Two electrons in H₆⁴⁺, with neighbouring nuclei 0.4 bohr apart

Nuclei of charges 1, 1, 1, 1, 1 and 1 are fixed on one triangle and then the other of a right prism with all edges 0.4 bohr. In atomic units and in the continuum, an electron has h = −∇²/2 − Σ Zₖ/rₖ. Bound the lowest level E of H = h₁ + h₂ + 1/r₁₂.

Final and intermediate bounds are rounded outwards (lower ones down, upper ones up). Gaps come from the printed bounds.

1. The united atom. Sharing the kinetic energy and the repulsion as 1/6, 1/6, 1/6, 1/6, 1/6, 1/6 makes H an average of ions of charge 6. Their bare ground state has ⟨r₁₂⟩ = 35/96, so Bazley's projection gives E ≥ −36 + min(96/35, 27/2) = −1164/35 ≥ −33.26.

2. The two lowest levels e₁ and e₂ of h. With K = (κ² − ∇²)/2, each 1/rₖ is K/κ on e^(−κrₖ) and at most K/(2κ) on its K-orthogonal complement (Coulomb Sturmians). In K's inner product their normalized overlap is S = (1 + κd)e^(−κd) at distance d. So h's nth level is at least −κ²/2 if Σ Zₖ + λₙ ≤ 2κ, where λₙ is the nth largest eigenvalue of SₖₗZₗ.
At κ = 4.48, S is at most 0.4653 (d = 0.4) and 0.2804 (d = 0.4√2), and λ₁ is at most the largest row sum:
nuclei 1, 2, 3, 4, 5 and 6: 1 + 3·0.4653 + 2·0.2804 ≤ 2.957
As 6 + 2.957 ≤ 2·4.48, e₁ ≥ −4.48²/2 ≥ −10.04.
At κ = 3.38, S, rounded up by less than 0.001, is 0.609 and 0.431, and by interlacing λ₂ is at most the largest absolute row sum after subtracting 0.608 from every S:
nuclei 1, 2, 3, 4, 5 and 6: 0.392 + 3·0.001 + 2·0.178 = 0.751
As 6 + 0.751 ≤ 2·3.38, e₂ ≥ −5.72. Without repulsion, E ≥ −2·10.04 = −20.08.

3. Projecting on the unknown orbital. With Δ = e₂ − e₁, the dipole sum rule limits each coordinate's variance in h's ground state to 1/(2Δ), so ⟨r₁₂⟩ ≤ √(3/Δ) for two electrons in it. Bazley's bound 2e₁ + min(√(Δ/3), Δ) rises with both levels, so their lower bounds may stand in.
E ≥ −2·10.04 + min(√(4.32/3), 4.32) = −18.88.

4. A trial state. Put both electrons in (1 + s)e^(−s) at the centre of charge, with s = 4.3r. Its kinetic energy is (3/14)·4.3², its self-repulsion is (5373/12544)·4.3, and its potential is 4.3·v(s), with v = 1/s − (1/s + 19/14 + 5s/7 + s²/7)e^(−2s).
Charge 6 at distance 0.4√(7/12): s ≤ 1.3137 and v ≥ 0.52249.
So E ≤ (3/7)·4.3² − 8.6·(6·0.52249) + (5373/12544)·4.3 ≤ −17.19.

Result: −18.88 ≤ E ≤ −17.19. Relative to the trial state's total binding, 17.19, the gaps are 93.5% (united atom), 16.8% (no repulsion) and 9.8% (sum rule). A Gaussian basis gives e₁ ≈ −9.65 and e₂ ≈ −4.46 (uncertified), with which step 3 would give −17.98. Every triplet lies above −10.04 − 5.72 = −15.76, so at least 1.43 above E.

Second case. Nuclei of charges 1, 1, 1, 1, 1 and 1 are fixed on one triangle and then the other of a right prism with all edges 0.6 bohr.

1. The united atom. As in the last case.

2. The two lowest levels e₁ and e₂ of h.
At κ = 4.09, S is at most 0.2969 (d = 0.6) and 0.1391 (d = 0.6√2), and λ₁ is at most the largest row sum:
nuclei 1, 2, 3, 4, 5 and 6: 1 + 3·0.2969 + 2·0.1391 ≤ 2.169
As 6 + 2.169 ≤ 2·4.09, e₁ ≥ −4.09²/2 ≥ −8.37.
At κ = 3.49, S, rounded up by less than 0.001, is 0.382 and 0.205, and by interlacing λ₂ is at most the largest absolute row sum after subtracting 0.381 from every S:
nuclei 1, 2, 3, 4, 5 and 6: 0.619 + 3·0.001 + 2·0.177 = 0.976
As 6 + 0.976 ≤ 2·3.49, e₂ ≥ −6.10. Without repulsion, E ≥ −2·8.37 = −16.74.

3. Projecting on the unknown orbital.
E ≥ −2·8.37 + min(√(2.27/3), 2.27) ≥ −15.88.

4. A trial state. Put both electrons in (1 + s)e^(−s) at the centre of charge, with s = 3.4r. Its kinetic energy is (3/14)·3.4², its self-repulsion is (5373/12544)·3.4, and its potential is 3.4·v(s), with v = 1/s − (1/s + 19/14 + 5s/7 + s²/7)e^(−2s).
Charge 6 at distance 0.6√(7/12): s ≤ 1.5581 and v ≥ 0.48849.
So E ≤ (3/7)·3.4² − 6.8·(6·0.48849) + (5373/12544)·3.4 ≤ −13.51.

Result: −15.88 ≤ E ≤ −13.51. Relative to the trial state's total binding, 13.51, the gaps are 146% (united atom), 23.9% (no repulsion) and 17.5% (sum rule). A Gaussian basis gives e₁ ≈ −7.65 and e₂ ≈ −4.23 (uncertified), with which step 3 would give −14.23.